From DQ towards DQG, one inequality at a time: methyl hydroperoxide (CH₃OOH), (6e, 6o)

The model geometry is Cs, with these bond lengths in Å: C–O1 1.40; O1–O2 1.43; C–H1, C–H2 1.09; C–H3 1.09; O2–H4 0.97. Angles: O2–O1–C 109°, H3–C–O1 104°, H1–C–O1 111°, H4–O2–O1 102°. Dihedrals: H1–C–O1–O2 61°, O2–O1–C–H3 180°, H4–O2–O1–C 180°. H is the Coulomb Hamiltonian of 6 electrons in the 6 natural orbitals of a ¹A′ CASSCF/cc-pVDZ solution, with 10 inner orbitals (8 a′, 2 a″) kept full. This finite model is defined by its integrals in double precision, and its lower bounds say nothing about the continuum.

Orbitals (Cs labels; main atomic weights):
1 (a′): σ(C–H1, C–H2); H1/H2 1s 44%, C 2p 32%
2 (a″): σ(C–H1, C–H2); C 2p 53%, H1/H2 1s 45%
3 (a′): σ(O1–O2); O2 2p 49%, O1 2p 48%
4 (a′): σ*(O1–O2); O1 2p 43%, O2 2p 43%
5 (a′): σ*(C–H1, C–H2); H1/H2 1s 52%, C 2s 26%
6 (a″): σ*(C–H1, C–H2); H1/H2 1s 53%, C 2p 39%

The determinant Φ with occupations |222000⟩ lies at −189.8128 hartree. E is H's lowest singlet eigenvalue, in millihartree (mEh) from there, and −E will be called the correlation energy. Starting from the DQ lower bound, how much does each short violated inequality of type G buy?

Energy bounds are rounded outwards (lower ones down, upper ones up). The gaps and percentages that follow come from the printed numbers.

⟨H⟩ is linear in the one- and two-electron density matrices (the moments), so its minimum under conditions that every state obeys is a lower bound, here certified in interval arithmetic. The minimizing moments are called the optimum. With annihilators a, occupations n = a†a and their total N, ⟨B†B⟩ ≥ 0 for any linear combination B of monomials aa (D), a†a† (Q) or a†a (G). The moments are spin-invariant, and obey the sum rules ⟨X(N − 6)⟩ = ⟨XS_z⟩ = 0 for X = 1 or a†a.

Full CI (95 ¹A′ functions) gives a state Ψ with the leading weights |222000⟩ 0.949, |220200⟩ 0.032, |112011⟩ 0.0077, |202002⟩ 0.0044, |022020⟩ 0.0036, |202020⟩ 0.0016 and occupations 1.983, 1.979, 1.935, 0.065, 0.019, 0.019. Ψ proves E ≤ −78.771 and is numerically exact, so a lower bound's gap to that is its own slack. DQ gives E ≥ −161.9, a gap of 106% of the correlation energy, and DQG gives E ≥ −79.820 (1.3%, in 0.2 s). Each step below finds a few monomials that expose a violation in the last optimum, imposes the condition on all their combinations (a small block of its matrix), and minimizes again. Progress is given as a share of the way from DQ to DQG. Moments are uncertified, and those of the DQ optimum include the occupations 1.947, 1.947, 1.947, 0.053, 0.053, 0.053.

Step 1. The optimum violates G on orbital 4 [σ*(O1–O2)]. For B = a†₄↑a₄↓, B†B = (1−n₄↑)n₄↓ = n₄↓ − n₄↑n₄↓ has the rounded mean 0.000 in Ψ, but −0.016 in that optimum. Then E ≥ −159.1, up by 2.8, and 3.4% of the way.

Step 2. The optimum violates G on orbitals 1 [σ(C–H1, C–H2)], 3 [σ(O1–O2)], 4 [σ*(O1–O2)] and 5 [σ*(C–H1, C–H2)]. Take B₁ = a†₄↑a₃↑, B₂ = a†₃↓a₄↓ and B₃ = a†₁↑a₅↑.
rounded mean of | Ψ | after step 1
B₁†B₁ = n₃↑(1−n₄↑) = n₃↑ − n₃↑n₄↑ | 0.967 | 0.967
B₂†B₂ = (1−n₃↓)n₄↓ = n₄↓ − n₃↓n₄↓ | 0.032 | 0.033
B₃†B₃ = (1−n₁↑)n₅↑ = n₅↑ − n₁↑n₅↑ | 0.007 | 0.030
B₁†B₂ = a†₃↑a₄↑a†₃↓a₄↓ = a†₃↑a†₃↓a₄↓a₄↑ | −0.177 | −0.177
B₁†B₃ = a†₃↑a₄↑a†₁↑a₅↑ = −a†₁↑a†₃↑a₅↑a₄↑ | −0.004 | −0.169
B₂†B₃ = a†₄↓a₃↓a†₁↑a₅↑ = −a†₁↑a†₄↓a₅↑a₃↓ | 0.001 | −0.001
For B = B₁ + 2B₂ + 2B₃, the last column gives ⟨B†B⟩ = 0.967 + 4×0.033 + 4×0.030 − 4×0.177 − 4×0.169 − 8×0.001 = −0.173, against 0.407 in Ψ. Then E ≥ −152.2, up by 6.9, and 12% of the way.

Step 3. The optimum violates G on orbitals 1, 2 [σ(C–H1, C–H2)] and 5, 6 [σ*(C–H1, C–H2)]. Take B₁ = a†₆↑a₂↑, B₂ = a†₂↓a₆↓ and B₃ = a†₁↑a₅↑.
rounded mean of | Ψ | after step 2
B₁†B₁ = n₂↑(1−n₆↑) = n₂↑ − n₂↑n₆↑ | 0.988 | 0.972
B₂†B₂ = (1−n₂↓)n₆↓ = n₆↓ − n₂↓n₆↓ | 0.007 | 0.028
B₃†B₃ = (1−n₁↑)n₅↑ = n₅↑ − n₁↑n₅↑ | 0.007 | 0.028
B₁†B₂ = a†₂↑a₆↑a†₂↓a₆↓ = a†₂↑a†₂↓a₆↓a₆↑ | −0.067 | −0.166
B₁†B₃ = a†₂↑a₆↑a†₁↑a₅↑ = a†₁↑a†₂↑a₆↑a₅↑ | 0.014 | 0.166
B₂†B₃ = a†₆↓a₂↓a†₁↑a₅↑ = −a†₁↑a†₆↓a₅↑a₂↓ | −0.002 | 0.000
For B = B₁ + 3B₂ − 3B₃, the last column gives ⟨B†B⟩ = 0.972 + 9×0.028 + 9×0.028 − 6×0.166 − 6×0.166 − 18×0.000 = −0.516, against 0.664 in Ψ. Then E ≥ −146.0, up by 6.2, and 19% of the way.

Step 4. The optimum violates G on orbitals 2 [σ(C–H1, C–H2)], 3 [σ(O1–O2)], 4 [σ*(O1–O2)] and 6 [σ*(C–H1, C–H2)]. Take B₁ = a†₄↓a₃↓, B₂ = a†₃↑a₄↑ and B₃ = a†₂↑a₆↑.
rounded mean of | Ψ | after step 3
B₁†B₁ = n₃↓(1−n₄↓) = n₃↓ − n₃↓n₄↓ | 0.967 | 0.961
B₂†B₂ = (1−n₃↑)n₄↑ = n₄↑ − n₃↑n₄↑ | 0.032 | 0.039
B₃†B₃ = (1−n₂↑)n₆↑ = n₆↑ − n₂↑n₆↑ | 0.007 | 0.027
B₁†B₂ = a†₃↓a₄↓a†₃↑a₄↑ = a†₃↑a†₃↓a₄↓a₄↑ | −0.177 | −0.174
B₁†B₃ = a†₃↓a₄↓a†₂↑a₆↑ = −a†₂↑a†₃↓a₆↑a₄↓ | 0.007 | 0.182
B₂†B₃ = a†₄↑a₃↑a†₂↑a₆↑ = −a†₂↑a†₄↑a₆↑a₃↑ | −0.002 | 0.003
For B = B₁ + 2B₂ − 2B₃, the last column gives ⟨B†B⟩ = 0.961 + 4×0.039 + 4×0.027 − 4×0.174 − 4×0.182 − 8×0.003 = −0.223, against 0.403 in Ψ. Then E ≥ −140.0, up by 6.0, and 27% of the way.

Step 5. The optimum violates G on orbitals 2 [σ(C–H1, C–H2)], 3 [σ(O1–O2)], 4 [σ*(O1–O2)] and 6 [σ*(C–H1, C–H2)]. Take B₁ = a†₄↑a₃↑, B₂ = a†₃↓a₄↓ and B₃ = a†₂↑a₆↑.
rounded mean of | Ψ | after step 4
B₁†B₁ = n₃↑(1−n₄↑) = n₃↑ − n₃↑n₄↑ | 0.967 | 0.959
B₂†B₂ = (1−n₃↓)n₄↓ = n₄↓ − n₃↓n₄↓ | 0.032 | 0.041
B₃†B₃ = (1−n₂↑)n₆↑ = n₆↑ − n₂↑n₆↑ | 0.007 | 0.028
B₁†B₂ = a†₃↑a₄↑a†₃↓a₄↓ = a†₃↑a†₃↓a₄↓a₄↑ | −0.177 | −0.164
B₁†B₃ = a†₃↑a₄↑a†₂↑a₆↑ = −a†₂↑a†₃↑a₆↑a₄↑ | 0.007 | 0.155
B₂†B₃ = a†₄↓a₃↓a†₂↑a₆↑ = −a†₂↑a†₄↓a₆↑a₃↓ | −0.002 | 0.024
For B = B₁ + 2B₂ − 2B₃, the last column gives ⟨B†B⟩ = 0.959 + 4×0.041 + 4×0.028 − 4×0.164 − 4×0.155 − 8×0.024 = −0.233, against 0.403 in Ψ. Then E ≥ −137.5, up by 2.5, and 30% of the way.

Step 6. The optimum violates G on orbitals 1, 2 [σ(C–H1, C–H2)]. Take B₁ = a†₂↑a₁↓ and B₂ = a†₁↑a₂↓.
rounded mean of | Ψ | after step 5
B₁†B₁ = n₁↓(1−n₂↑) = n₁↓ − n₁↓n₂↑ | 0.006 | 0.000
B₂†B₂ = (1−n₁↑)n₂↓ = n₂↓ − n₁↑n₂↓ | 0.005 | 0.000
B₁†B₂ = a†₁↓a₂↑a†₁↑a₂↓ = −a†₁↑a†₁↓a₂↓a₂↑ | −0.004 | −0.010
In the last column B₁ has a mean square of about zero, which by Cauchy–Schwarz leaves no room for such a cross term. For B = B₁ + B₂, ⟨B†B⟩ = 0.000 + 0.000 − 2×0.010 = −0.020, against 0.003 in Ψ. Then E ≥ −136.6, up by 0.9, and 31% of the way.

Step 7. The optimum violates G on orbitals 2 [σ(C–H1, C–H2)], 3 [σ(O1–O2)], 4 [σ*(O1–O2)] and 6 [σ*(C–H1, C–H2)]. Take B₁ = a†₆↑a₄↓ and B₂ = a†₂↑a₃↓.
rounded mean of | Ψ | after step 6
B₁†B₁ = n₄↓(1−n₆↑) = n₄↓ − n₄↓n₆↑ | 0.032 | 0.013
B₂†B₂ = (1−n₂↑)n₃↓ = n₃↓ − n₂↑n₃↓ | 0.010 | −0.001
B₁†B₂ = a†₄↓a₆↑a†₂↑a₃↓ = a†₂↑a†₄↓a₆↑a₃↓ | 0.002 | 0.013
The last column's −0.001 for B₂ is already impossible, and the cross term makes it worse. For B = B₁ − B₂, ⟨B†B⟩ = 0.013 − 0.001 − 2×0.013 = −0.014, against 0.038 in Ψ. Then E ≥ −136.5, up by 0.1, and 31% of the way.

Step 8. The optimum violates G on orbitals 1, 2 [σ(C–H1, C–H2)] and 5, 6 [σ*(C–H1, C–H2)]. Take B₁ = a†₅↓a₁↓, B₂ = a†₆↓a₂↓ and B₃ = a†₁↑a₅↑.
rounded mean of | Ψ | after step 7
B₁†B₁ = n₁↓(1−n₅↓) = n₁↓ − n₁↓n₅↓ | 0.989 | 0.973
B₂†B₂ = n₂↓(1−n₆↓) = n₂↓ − n₂↓n₆↓ | 0.988 | 0.972
B₃†B₃ = (1−n₁↑)n₅↑ = n₅↑ − n₁↑n₅↑ | 0.007 | 0.027
B₁†B₂ = a†₁↓a₅↓a†₆↓a₂↓ = −a†₁↓a†₆↓a₅↓a₂↓ | −0.006 | −0.007
B₁†B₃ = a†₁↓a₅↓a†₁↑a₅↑ = a†₁↑a†₁↓a₅↓a₅↑ | −0.061 | −0.151
B₂†B₃ = a†₂↓a₆↓a†₁↑a₅↑ = a†₁↑a†₂↓a₆↓a₅↑ | 0.050 | 0.141
For B = B₁ − B₂ + 5B₃, the last column gives ⟨B†B⟩ = 0.973 + 0.972 + 25×0.027 + 2×0.007 − 10×0.151 − 10×0.141 = −0.286, against 1.054 in Ψ. Then E ≥ −133.6, up by 2.9, and 34% of the way.

Step 9. The optimum violates G on orbitals 1 [σ(C–H1, C–H2)], 3 [σ(O1–O2)], 4 [σ*(O1–O2)] and 5 [σ*(C–H1, C–H2)]. Take B₁ = a†₅↑a₃↓ and B₂ = a†₁↑a₄↓.
rounded mean of | Ψ | after step 8
B₁†B₁ = n₃↓(1−n₅↑) = n₃↓ − n₃↓n₅↑ | 0.958 | 0.948
B₂†B₂ = (1−n₁↑)n₄↓ = n₄↓ − n₁↑n₄↓ | 0.000 | 0.016
B₁†B₂ = a†₃↓a₅↑a†₁↑a₄↓ = a†₁↑a†₃↓a₅↑a₄↓ | 0.004 | 0.163
For B = B₁ − 5B₂, the last column gives ⟨B†B⟩ = 0.948 + 25×0.016 − 10×0.163 = −0.282, against 0.918 in Ψ. Then E ≥ −132.7, up by 0.9, and 36% of the way.

Step 10. The optimum violates G on orbitals 1 [σ(C–H1, C–H2)] and 3 [σ(O1–O2)]. For B = a†₁↑a₃↓, B†B = (1−n₁↑)n₃↓ = n₃↓ − n₁↑n₃↓ has the mean 0.008 in Ψ, but −0.009 in that optimum. Then E ≥ −132.3, up by 0.4, and 36% of the way.

Some later steps, taken in the same way:
step | type | the block's lowest eigenvalue | E ≥ | of the way | gap over −E
15 | G | −0.0081 | −128.1 | 41% | 63%
20 | G | −0.0038 | −126.6 | 43% | 61%
30 | G | −0.0013 | −124.9 | 45% | 59%
40 | G | −0.00067 | −124.7 | 45% | 58%

At step 10, withdrawing the block of step 1, 2, 3, 4, 5, 6, 7, 8, 9 or 10 would cost under 0.1, 2.9, 2.2, 0.9, 2.2, 0.1, under 0.1, 4.1, 1.3 or 0.4 mEh. After step 40, the whole matrix still has an eigenvalue of −0.24 in G.